Pairing of 14 active spin-½ fermions in an evenly spaced ladder of 10-fold levels: quasi-spin bounds

The model keeps four levels at ε = 0, 1, 2, 3 (in model units), with room for 5, 5, 5, 5 time-reversed pairs. Of the 14 spin-½ fermions, one in level 2 and one in level 3 stay unpaired (seniority 2), and their fixed energy 3 is left out. With p_j pairs in level j, and S₊ = Σ S_j₊ creating a pair in any state,
H = 2 p₂ + 4 p₃ + 6 p₄ − G S₊S₋, G = 0.4.
Bound the lowest energy E in this sector.

Bounds are rounded outwards (lower ones down, upper ones up), and the terms that go into them to the safe side. Gaps come from the printed numbers, unless stated otherwise.

Blocking leaves Ω = 5, 4, 4, 5 places for 6 pairs. The levels are quasi-spins 5/2, 2, 2, 5/2, with S_j₊S_j₋ = p_j(Ω_j − p_j + 1). The Fermi sea p = (5, 1, 0, 0) gives E ≤ 2 − 0.4·(5·1 + 1·4) = −1.6. The total quasi-spin is ≤ 9, so its Casimir gives S₊S₋ ≤ 6·13 = 78 and E ≥ 2 − 0.4·78 = −29.2. The state φ that attains 78 fills each level to 1/3, and has energy (1/3)·54 − 31.2 ≤ −13.20.

Pair vibrations (RPA). Close the lowest level, with five pairs and energy 0. Let b = S_j₋/√Ω_j above and S_j₊/√Ω_j below. Then b†b is at most the number of excitations and [b, b†] ≤ 1, so Bogoliubov's sum of squares for true bosons, if stable, still bounds H from below. Give the bosons the coupling 0.086, and bound the other 0.314 of G by the Casimir. The modes solve
5/z + 4/(2 − z) + 4/(4 − z) + 5/(6 − z) = 1/0.086.
At z = 1.197 the left side is at most 4.1772 + 4.9814 + 1.4271 + 1.0411 < 1/0.086, so this chemical potential is stable, and the root below that is ≤ 0.843. Its shift from the closed level gives the zero-point energy, and the extra pair counts at the chemical potential, so E ≥ 0 + 1.197 − (0.843 − 0) − 0.314·78 ≥ −24.14.

Schur complement. The state φ draws 6 of 18 places without replacement, so its energy variance is (6·12/17)·[260/18 − (54/18)²] ≤ 23.059. Orthogonal to φ the quasi-spin is ≤ 8, so S₊S₋ ≤ 5·12 and H ≥ 2 − 0.4·60 = −22. The lower root of (−13.2 − E)(−22 − E) = 23.059 gives E ≥ −24.12.

Two-level pieces. Write H as a sum of three pieces, each with one step of the spectrum and a share of G, so that E is at least the sum of their minima. With q pairs above level k, a piece is tridiagonal in q, for two quasi-spins that Perron–Frobenius makes maximal.
k | piece | quasi-spins | q | lowest ≥
1 | 2 q − 0.152 S₊S₋ | 5/2, 13/2 | 1 to 6 | −4.552
2 | 2 q − 0.148 S₊S₋ | 9/2, 9/2 | 0 to 6 | −7.102
3 | 2 q − 0.1 S₊S₋ | 13/2, 5/2 | 0 to 5 | −5.920
Piece 1 has diagonal (−0.736, −0.864, −0.384, 0.704, 2.4, 4.704) and off-diagonal −0.152·(√120, √264, √360, √360, √240). Shifted by 4.552, its pivots are 3.82, 2.96, 2.11, 1.31, 0.608, 0.14 > 0.
Piece 2 has diagonal (−3.552, −3.032, −1.92, −0.216, 2.08, 4.968, 8.448) and off-diagonal −0.148·(√216, 20, √504, √504, 20, √216). Shifted by 7.102, its pivots are 3.55, 2.74, 1.98, 1.31, 0.778, 0.807, 9.7 > 0.
Piece 3 has diagonal (−4.8, −3, −0.8, 1.8, 4.8, 8.2) and off-diagonal −0.1·(√240, √360, √360, √264, √120). Shifted by 5.920, its pivots are 1.12, 0.777, 0.488, 0.338, 2.90, 14 > 0.
Summing all three, E ≥ −17.58.

Barta. No off-diagonal element of H is positive, so E is at least the least local energy Hψ/ψ of any ψ > 0. With the amplitude Π x_j^p_j on each placement of the 6 pairs, Hψ/ψ = Σ 2ε_j p_j − G[6 + (Σ p_j/x_j)(Σ (Ω_j − p_j) x_j)]. For x = 1, 0.711, 0.553, 0.452, the five lowest of the 74 fillings p and the highest are
(0, 4, 2, 0): 16 − 0.4·(6 + 9.2426·8.366) ≥ −17.33
(5, 1, 0, 0): 2 − 0.4·(6 + 6.407·6.605) ≥ −17.33
(0, 0, 1, 5): 34 − 0.4·(6 + 12.871·9.503) ≥ −17.33
(0, 0, 4, 2): 28 − 0.4·(6 + 11.659·9.2) ≥ −17.31
(0, 2, 4, 0): 20 − 0.4·(6 + 10.0463·8.682) ≥ −17.29
(3, 0, 0, 3): 18 − 0.4·(6 + 9.638·7.96) ≥ −15.09
So E ≥ −17.33.

The projected BCS state (S₁₊ + 0.73 S₂₊ + 0.55 S₃₊ + 0.43 S₄₊)⁶|blocked⟩/6! has a squared norm of about 239, the t⁶ coefficient of (1 + t)⁵ (1 + 0.5329 t)⁴ (1 + 0.3025 t)⁴ (1 + 0.1849 t)⁵. It has ⟨p⟩ ≈ 2.70, 1.50, 0.986, 0.818 and, from unrounded values, Σ 2ε_j⟨p_j⟩ ≤ 11.84534 and ⟨S₊S₋⟩ ≥ 70.45027, so E ≤ 11.84534 − 0.4·70.45027 ≤ −16.3347. Barta's least and greatest local energies Hψ/ψ for a converged ψ > 0 (74 components, 20 ms) give −16.3385 ≤ E ≤ −16.3384, with ⟨p⟩ ≈ 2.70, 1.50, 0.985, 0.818. That upper bound is a gain of 14.7384 on the sea, of which this projected state misses 0.025%.

The column G = 0.4 gives the gap from each lower bound above to −16.3384, as a share of that gain. The other two use their own gains, and retuned, unrounded bounds.
method | G = 0.1 | G = 0.4 | G = 1.6 | time
Casimir | 996% | 87% | 16% | <1 ms
bosons | 192% | 53% | 11% | 90 ms
Schur | 943% | 53% | 0.84% | <1 ms
two-level pieces | 173% | 8.4% | 0.36% | 30 ms
Barta | 130% | 6.7% | 0.30% | 30 ms